A lower bound from overlapping impurity models for an 11-site piece of the triangular lattice in the Hubbard model

The sites, with one orbital each, lie on a triangular grid:

   1   2
 3       4   5
   6   7       8
     9  10  11

The 14 nearest-neighbour bonds are 1–2, 4–5, 6–7, 9–10–11, 1–3, 2–4, 3–6, 4–7, 5–8, 6–9, 7–9, 7–10 and 8–11. The Hamiltonian is H = −t Σ hᵢⱼ + U Σ nᵢ↑nᵢ↓, where hᵢⱼ = Σσ (c†ᵢσ cⱼσ + h.c.) hops along a bond. Here t = −1 and U = 2, so energies are in units of |t|.

We bound E₀, the lowest energy of this finite lattice model with 11 electrons, by writing H as small impurity models plus free electrons.

Bounds are rounded outwards (lower ones down, upper ones up). Gaps and their percentages come from the printed numbers.

The one-electron levels are −2.317, −1.638, −1.618, −1.125, −0.618, −0.553, 0.618, 1.026, 1.618, 1.708 and 2.899, so 11 free electrons leave an open shell, with one in the orbital at −0.553. The best determinant found gives −9.799 and a Lanczos vector of spin 1/2 over 213,444 determinants gives E₀ ≤ −10.444. The difference, 0.645, serves as the correlation energy.

Let P be the spin-summed density matrix of free electrons at a temperature τ. For τ = 0.5, the best of seven tried for single sites, the chemical potential is −0.15 and the occupations, each rounded from its full value, are 1.97, 1.90 (×2), 1.75, 1.44, 1.39, 0.36, 0.18, 0.06, 0.05 and under 0.01. In P, site i is tied to just one other orbital, its bath fᵢ ∝ Σ Pᵢⱼcⱼ over j ≠ i. Since 2n↑n↓ = (n − 1)² + (n − 1), we take from H, for each site, the two-orbital piece (nᵢ − 1)² − vΣσ(c†ᵢσfᵢσ + h.c.) + a(nᵢ − 1) + b(Σσ f†ᵢσfᵢσ − 1), with fᵢ normalized. What remains has no interaction, and the lowest energies of all the parts add up to a lower bound, although the fᵢ overlap. A piece's lowest energy is taken over all electron numbers. Below, fᵢ is row i of 100P, rounded and without its smallest entries, for the first of the equivalent sites; v, a and b are tuned; and the slack is the piece's mean in the symmetry-averaged trial state less its bound.

sites | fᵢ ∝ | v | a | b | energy ≥ | slack
1, 8 | −58c₂ − 57c₃ + 12c₇ + 8c₅ − 5c₁₁ + 4c₉ − 4c₁₀ | 0.46 | 0.35 | 0.31 | −0.5474 | 0.062
2, 5 | −58c₁ − 51c₄ + 14c₆ + 8c₈ + 4c₉ + 3c₅ − 3c₇ | 0.42 | 0.38 | 0.31 | −0.4784 | 0.072
3, 11 | −57c₁ − 54c₆ + 13c₄ + 11c₁₀ + 5c₇ − 5c₈ + 4c₉ | 0.42 | 0.41 | 0.31 | −0.4793 | 0.075
4 | −51c₂ − 51c₅ − 44c₇ + 13c₃ + 13c₁₁ + 7c₉ + 4c₆ + 4c₁₀ | 0.49 | 0.44 | 0.4 | −0.6060 | 0.084
6, 10 | −54c₃ − 43c₉ − 39c₇ + 14c₂ + 11c₁₁ + 10c₁₀ + 4c₄ − 4c₈ | 0.45 | 0.25 | 0.33 | −0.5307 | 0.084
7 | −45c₉ − 44c₄ − 39c₆ − 39c₁₀ + 12c₁ + 12c₈ + 5c₃ + 5c₁₁ − 3c₂ − 3c₅ | 0.56 | 0.19 | 0.55 | −0.7510 | 0.067
9 | −45c₇ − 43c₆ − 43c₁₀ + 7c₄ + 4c₁ + 4c₂ + 4c₃ + 4c₅ + 4c₈ + 4c₁₁ | 0.46 | 0.23 | 0.4 | −0.5592 | 0.108

The 11 pieces add up to at least −5.9878. H's one-body matrix less theirs has eigenvalues e = −2.058, −1.389, −1.386, −0.862, −0.555, −0.554, −0.548, −0.547, −0.163, −0.138 and 0.691, and the remainder is Σ e(n − 1) over those orbitals. With 11 electrons Σ e(n − 1) is at least −5.546, so E₀ ≥ −5.546 − 5.9878 = −11.5338. The 11 pieces' slacks add up to 0.845, which is 78% of the 1.0898 between this and the upper bound.

With P unrounded, τ sets how far the baths reach. A piece can also be a bond with its baths (orthogonalized to it and each other), any one-body terms and tuned shares of U. Each bound is found and verified in about 0.2 s for sites and 1.0 s for bonds, and gaps are shares of the correlation energy.

τ | neighbours' share of Σ Pᵢⱼ², i ≠ j | E₀ ≥ from 11 sites | gap | E₀ ≥ from 14 bonds | gap
0.1 | 90% | −11.663 | 189% | −11.089 | 100%
0.2 | 90% | −11.629 | 184% | −11.081 | 99%
0.3 | 92% | −11.594 | 178% | −11.055 | 95%
0.5 | 95% | −11.534 | 169% | −10.983 | 84%
0.7 | 97% | −11.549 | 171% | −10.966 | 81%
1 | 99% | −11.632 | 184% | −11.005 | 87%
2 | 99.9% | −11.805 | 211% | −11.085 | 99%

At τ = 0.7, the 20 connected triples with their baths (up to six orbitals, 41 s) give E₀ ≥ −10.684, a gap of 37%. Without baths, the bounds and gaps are −15.089 (720%) for sites, −13.902 (536%) for bonds, −12.379 (300%) for triples and −11.442 (155%) for connected sets of four. At best, −10.684 ≤ E₀ ≤ −10.444. At other U, the best of those temperatures give:

U | best determinant | E₀ ≤ | τ | E₀ ≥ from sites | gap | τ | E₀ ≥ from bonds | gap
0.5 | −13.8249 | −13.8654 | 0.2 | −14.1159 | 619% | 0.3 | −13.9779 | 278%
1 | −12.472 | −12.634 | 0.3 | −13.122 | 301% | 0.3 | −12.880 | 152%
4 | −5.963 | −7.174 | 1 | −9.104 | 159% | 1 | −7.987 | 67%
8 | −3.178 | −4.058 | 2 | −6.120 | 234% | 2 | −4.754 | 79%